The first gap of a non-separable two-dimensional optical lattice, without searching the zone

An atom in the infinite continuum has H = −(∂x² + 0.75∂y²) + V, of period 2π in each coordinate, with

V = −C₁ − 0.8 C₂ − 0.4 C₃ + 0.1 C₄ + 0.3 C₅
C₁ = cos x
C₂ = cos y
C₃ = cos 2x
C₄ = cos 2y
C₅ = cos 2x cos y

All quantities are dimensionless, and Eₙ(k) is the nth Bloch level. Bound Δ = min E₂(k) − max E₁(k).

Bounds are rounded outwards (lower ones down, upper ones up). Percentages and bounds on Δ come from the printed numbers.

First compare with separable potentials. For factors in [−1, 1], a product falls short of 1 by at most the sum of their shortfalls, and is at most the mean of their squares. Both bounds are exact at the origin:

−1 + cos 2x + cos y ≤ C₅ ≤ 1/2 + (1/4) cos 4x + (1/4) cos 2y
V ≥ V₋ = −0.3 − cos x − 0.1 cos 2x − 0.5 cos y + 0.1 cos 2y
V ≤ V₊ = 0.15 − cos x − 0.4 cos 2x + 0.075 cos 4x − 0.8 cos y + 0.175 cos 2y

Their bands are sums of one-dimensional bands, whose edges are periodic or antiperiodic levels. Leaving out the constants:

axis | V₋: band 1 starts above | V₋: band 2 starts above | V₊: band 1 ends below
x | −0.398 | 0.619 | −0.447
y | −0.135 | 0.369 | −0.262

So E₁ ≤ 0.15 − 0.447 − 0.262 = −0.559 and, exciting along y, E₂ ≥ −0.3 − 0.398 + 0.369 = −0.329. That proves Δ ≥ 0.23.

Next put walls at x, y = ±π. Every Bloch state is allowed by free (Neumann) walls, and every state within hard (Dirichlet) walls obeys any Bloch condition. So at all k, E₂ is at least the second free level N₂, and E₁ at most the first hard level D₁. The box's states separate by parity. Term by term V ≥ −(1×1 + 0.8×1 + 0.4×1 + 0.1×1 + 0.3×1) = −2.6, and subdividing the cell proves V ≥ v = −1.81.

The factor cosⁿ(x/2) vanishes on the walls, and has ⟨−∂x²⟩ = n²/(8n − 4) and ⟨cos hx⟩ = n!²/[(n − h)!(n + h)!]. The product with n = 2 and 2 has kinetic energy 1/3 + 1/4, and ⟨C₁⟩ = 2/3, ⟨C₂⟩ = 2/3, ⟨C₃⟩ = 1/6, ⟨C₄⟩ = 1/6 and ⟨C₅⟩ = 1/9. So D₁ ≤ −0.633, which with the bound from V₋ gives Δ ≥ 0.304.

N₂ is the least of the second all-even free level and the other parities' lowest ones. To see how one is bounded, take the lowest that is odd only in y.

function | kinetic energy t | mean square
f₁ = sin(y/2) | 0.1875 | 1/2
f₂ = cos x sin(y/2) | 1.1875 | 1/4
f₃ = sin(3y/2) | 1.6875 | 1/2
f₄ = cos x sin(3y/2) | 2.6875 | 1/4
f₅ = cos 2x sin(y/2) | 4.1875 | 1/4
f₆ = sin(5y/2) | 4.6875 | 1/2
f₇ = cos 2x sin(3y/2) | 5.6875 | 1/4
f₈ = cos x sin(5y/2) | 5.6875 | 1/4
f₉ = cos 3x sin(y/2) | 9.1875 | 1/4
f₁₀ = cos 3x sin(3y/2) | 10.6875 | 1/4

C₁f₁ = f₂
C₂f₁ = −(1/2) f₁ + (1/2) f₃
C₃f₁ = f₅
C₄f₁ = −(1/2) f₃ + (1/2) f₆
C₅f₁ = −(1/2) f₅ + (1/2) f₇
Vf₁ = 0.4 f₁ − f₂ − 0.45 f₃ − 0.55 f₅ + 0.05 f₆ + 0.15 f₇
C₁f₂ = (1/2) f₁ + (1/2) f₅
C₂f₂ = −(1/2) f₂ + (1/2) f₄
C₃f₂ = (1/2) f₂ + (1/2) f₉
C₄f₂ = −(1/2) f₄ + (1/2) f₈
C₅f₂ = −(1/4) f₂ + (1/4) f₄ − (1/4) f₉ + (1/4) f₁₀
Vf₂ = −0.5 f₁ + 0.125 f₂ − 0.375 f₄ − 0.5 f₅ + 0.05 f₈ − 0.275 f₉ + 0.075 f₁₀

Orthogonal to f₁ and f₂, H ≥ t + v ≥ 1.6875 − 1.81 = −0.1225. So E = −0.46 is a lower bound if the Schur complement of H − E on f₁ and f₂ is nonnegative. Each other function lowers that by at most the product of its couplings over t + v − E, which leaves 1/2 × [[a, b], [b, c]], with
a = 1.0475 − 0.2025/0.3375 − 0.15125/2.8375 − 0.0025/3.3375 − 0.01125/4.3375 ≥ 0.39
c = 0.88625 − 0.0703125/1.3375 − 0.125/2.8375 − 0.00125/4.3375 − 0.0378125/7.8375 − 0.0028125/9.3375 ≥ 0.784
|b| = |−0.5 − 0.1375/2.8375| ≤ 0.549
As a > 0 and ac ≥ b², this level is at least −0.46. That is no better than the −0.329 from V₋.

In large bases of sines and cosines, Ritz's method and a Schur complement, with V ≥ −1.81 on the omitted functions, give:

walls | first function | its energy | lowest level | second level
free | 1 | 0 | [−0.725, −0.724] | [0.504, 0.505]
free | sin(y/2) | 0.5875 | [−0.05971, −0.05970] | –
free | sin(x/2) | 0.75 | [0.345, 0.346] | –
free | sin(x/2) sin(y/2) | 1.3375 | [1.102, 1.103] | –
hard | cos(x/2) cos(y/2) | −0.4625 | [−0.67046, −0.67045] | –

So N₂ ≥ −0.05971, from the sin(y/2) level, D₁ ≤ −0.67045, and Δ ≥ 0.61074. Conversely, E₂ ≤ −0.05970 at k = (0, 1/2) and E₁ ≥ −0.67046 at (1/2, 1/2), so Δ ≤ 0.61076. Reflected in the walls, a box's states are Bloch states, and here the walls lose nothing within the precision. Smaller bases, with at least one function for each level, fall short of that upper bound on Δ as follows.

kinetic energy up to | free functions | N₂ ≥ | D₁ ≤ | Δ ≥ | relative shortfall | time
1 | 7 | −1.01 | −0.46 | −0.55 | 190% | 9 ms
2.5 | 13 | −0.20 | −0.66 | 0.46 | 25% | 21 ms
5 | 24 | −0.0621 | −0.6630 | 0.6009 | 1.6% | 9 ms
10 | 44 | −0.05974 | −0.67027 | 0.61053 | 0.038% | 11 ms
20 | 82 | −0.05971 | −0.67045 | 0.61074 | 0.0033% | 12 ms

Moving one pair of walls to 0 and 2π gives N₂ ≥ −0.699 and D₁ ≤ 0.366 for x; N₂ ≥ −0.697 and D₁ ≤ −0.038 for y. Each of these fails to separate the bands.